Moment hierarchy for the spin-1/2 Heisenberg model on a five-coordinated tetragonal net, J = (1, 1, 1)

Spins 1/2 sit on an infinite five-coordinated tetragonal net. Its 3D cell has four sites (A1 to A4), and A4(1,0,−1) is A4 shifted by (1,0,−1) cells. Each cell's ten bonds form three symmetry classes:
class 1, J₁ = 1: A1–A4(1,0,−1), A2–A3(1,2,1) (making dimers)
class 2, J₂ = 1: A1–A4(1,0,0), A1–A4(0,0,−1), A2–A3(0,1,0), A2–A3(1,1,1) (making chains)
class 3, J₃ = 1: A1–A2, A1–A3, A2–A4, A3–A4 (making squares)
H = Σ J Sᵢ·Sⱼ counts each bond once, with ħ = 1. Bound the ground-state energy per site, e.

Bounds and proved ranges are rounded outwards (lower ends down, upper ends up), and a tiny safety margin can shift even round values. Gaps and percentages come from the printed numbers.

Let c₁, c₂, c₃ be the means of ⟨S·S⟩ over each class. Then e = 0.5 c₁ + c₂ + c₃. Squares give a first bound. Their four-spin terms cancel by S×S = iS, and an unbonded pair is given its extreme S·S.
Let S be A1's spin, and L₁ the spin of A4(1,0,−1), L₂ the sum over A4(1,0,0), A4(0,0,−1) and L₃ the sum over A2, A3. For U = −3.5 S − 0.5 L₁ − 0.5 L₂ − 0.5 L₃ + iS×(L₁ + L₂ + L₃) and V = 1.8 + S·(L₁ + L₂ + L₃),
  0 ≤ U†·U + V² = 12.4275 + 12.1 S·L₁ + 12.1 S·L₂ + 12.1 S·L₃ + L₁² + 2L₁·L₂ + 2L₁·L₃ + L₂² + 2L₂·L₃ + L₃².
On average S·L₁ = c₁, S·L₂ = 2c₂, S·L₃ = 2c₃, L₁² = 0.75, L₁·L₂ ≤ 0.5, L₁·L₃ ≤ 0.5, L₂² ≤ 2, L₂·L₃ ≤ 1 and L₃² ≤ 2, so 12.1 c₁ + 24.2 c₂ + 24.2 c₃ ≥ −21.1775.
Multiplying by 0.04132 gives e ≥ −0.87506 + R, with the remainder R = 0.00003 c₁ + 0.00006 c₂ + 0.00006 c₃ (rounded away from zero). Since c₁ ≥ −3/4, c₂ ≥ −3/4 and c₃ ≥ −3/4, R ≥ −0.00012. So e ≥ −0.8752.

Any state bounds e from above. These repeat a unit along the given cell vectors, perhaps with commuting or disjoint gates on top, so that interval arithmetic can evaluate them on the infinite lattice.
optimized unit | repeated by | e ≤
16 unentangled spins | (2,2,0) (1,0,1) (0,1,1) | −0.4785
16 spins with 40 commuting gates exp(−iθSᶻSᶻ), one a bond, in local axes | (2,2,0) (1,0,1) (0,1,1) | −0.6140
one 16-site cluster | (2,2,0) (1,0,1) (0,1,1) | −0.5669
one 16-site cluster joined by four 4-site gates | (2,2,0) (1,0,1) (0,1,1) | −0.6128

The matrix ⟨P†Q⟩ over any list of operators is positive semidefinite in every state. A ground state averaged over symmetries keeps its energy, so entries can be equated under translations and 16 point operations, and many vanish or coincide by spin symmetries and time reversal. Optimizing over the remaining entries, or moments, is a semidefinite program, whose dual certificate is verified in interval arithmetic. The list is centred on A1, with 1 included, and reach is the sum of an operator's sites' distances from the centre, in bonds. For example, with A1, A4(1,0,−1), A4(1,0,0) as sites 0 to 2, the matrix's real part, summed over components, includes
P \ Q | S₀ | S₁ | S₂ | iS₀×S₁ | iS₀×S₂
S₀ | 3/4 | c₁ | c₂ | −c₁ | −c₂
S₁ | c₁ | 3/4 | ⟨S₁·S₂⟩ | c₁ | 0
S₂ | c₂ | ⟨S₁·S₂⟩ | 3/4 | 0 | c₂
iS₀×S₁ | −c₁ | c₁ | 0 | 3/8 − (1/2)c₁ | (1/2)⟨S₁·S₂⟩
iS₀×S₂ | −c₂ | 0 | c₂ | (1/2)⟨S₁·S₂⟩ | 3/8 − (1/2)c₂

rung | operators added (how many) | moments | e ≥ | relative gap to −0.6140 | uncertified c₁, c₂, c₃ | seconds
1 | Sᵢ to reach 1 (6) | 8 | −1.8751 | 205% | −0.750, −0.750, −0.750 | <0.1
2 | Sᵢ to reach 3 (75) | 127 | −1.4357 | 134% | −0.531, −0.530, −0.640 | <0.1
3 | Sᵢ·Sⱼ on bonds to reach 4 (33) | 210 | −0.9993 | 63% | −0.376, −0.372, −0.440 | 0.1
4 | Sᵢ×Sⱼ on bonds to reach 4 (33) | 367 | −0.7306 | 19% | −0.281, −0.281, −0.309 | 0.2
5 | rank-2 SᵢSⱼ on bonds to reach 4 (33) | 367 | −0.7306 | 19% | −0.281, −0.281, −0.309 | 0.3
6 | products of spins two steps apart to reach 2 (87) | 862 | −0.7186 | 17% | −0.276, −0.276, −0.305 | 0.7
7 | three-spin products to reach 2 (40) | 1089 | −0.7179 | 17% | −0.273, −0.275, −0.306 | 2
8 | Sᵢ to reach 4 (184); Sᵢ×Sⱼ on bonds to reach 6 (111); three-spin products to reach 4 (124) | 4233 | −0.7039 | 15% | −0.264, −0.266, −0.305 | 44
Rank 2 is the symmetric traceless part of the tensor product, and pairs two steps apart get all three products. Three-spin products live on connected triples, as Sᵢ(Sⱼ·Sₖ) and Sᵢ·(Sⱼ×Sₖ). The levels of a three-arm star require c₁ + 2c₃ ≥ −1.25, but rungs 1, 2 and 3 have −2.250, −1.811 and −1.256. Rung 4 has −0.899.

Starting from rung 7's −0.7179, each group of operators is either dropped or extended by one shell, and the extensions' gains were used to choose rung 8:
operators | e ≥ if dropped | next reach (how many) | moments | e ≥ if extended
Sᵢ | −0.7465 | 4 (184) | 2135 | −0.7129
Sᵢ·Sⱼ on bonds | −0.7184 | 5 (92) | 1589 | −0.7173
Sᵢ×Sⱼ on bonds | −0.7419 | 5 (92) | 2073 | −0.7106
rank-2 SᵢSⱼ on bonds | −0.7180 | 5 (92) | 2573 | −0.7179
products of spins two steps apart | −0.7295 | 3 (135) | 1430 | −0.7173
three-spin products | −0.7186 | 3 (120) | 1561 | −0.7112
Dropping Sᵢ costs most, 0.0286 or 28% of that rung's gap. Of the extensions that were run, that of Sᵢ×Sⱼ on bonds gains most, 0.0073 or 7.0% of that rung's gap. Adding Sᵢ·Sⱼ on bonds gained 0.4364 at first, but only 0.0005 of that is lost by dropping them now.

Rung 8 raises the −0.8752 worked out above to −0.7039, with a separate certificate that isn't printed. So −0.7039 ≤ e ≤ −0.6140, which is 0.1355 to 0.2254 below the unentangled state's −0.4785. Diagonalizing 20 sites with periods (2,2,1) (1,0,2) (0,1,1) gives an uncertified −0.6675. Minimizing and maximizing a mean under rung 7 and e ≤ −0.6140 bounds it too.
symmetry-averaged mean | rung 8, uncertified | best trial state | proved range
c₁ | −0.264 | −0.224 | −0.603 to 0.146
c₂ | −0.266 | −0.224 | −0.454 to −0.026
c₃ | −0.305 | −0.279 | −0.476 to −0.035
S·S on A1–A4 (2 steps) | 0.140 | not run | ≥ −0.256
S·S on A1–A2(1,0,0) (2 steps) | 0.076 | not run | −0.051 to 0.203
S·S on A1–A2(0,−1,−1) (3 steps) | −0.034 | not run | −0.247 to 0.159
S·S on A1–A1(0,1,0) (3 steps) | −0.003 | not run | not run
S·S on A1–A4(1,1,0) (4 steps) | 0.002 | not run | not run

At other values of J₂, rung 7 and a state with commuting gates, its repeating unit and angles chosen afresh for each row, give these bounds, beside the rung's uncertified means:
J₂ | e ≥ | e ≤ | relative gap | c₁ | c₂ | c₃ | S·S on A1–A4
0.25 | −0.5965 | −0.5234 | 14% | −0.37 | −0.06 | −0.40 | 0.22
0.5 | −0.6181 | −0.5383 | 15% | −0.35 | −0.12 | −0.38 | 0.20
0.75 | −0.6582 | −0.5673 | 16% | −0.32 | −0.20 | −0.35 | 0.17
1.25 | −0.7945 | −0.6781 | 17% | −0.23 | −0.33 | −0.26 | 0.10
1.5 | −0.8834 | −0.7551 | 17% | −0.19 | −0.38 | −0.22 | 0.07
2 | −1.0842 | −0.9303 | 17% | −0.15 | −0.42 | −0.17 | 0.03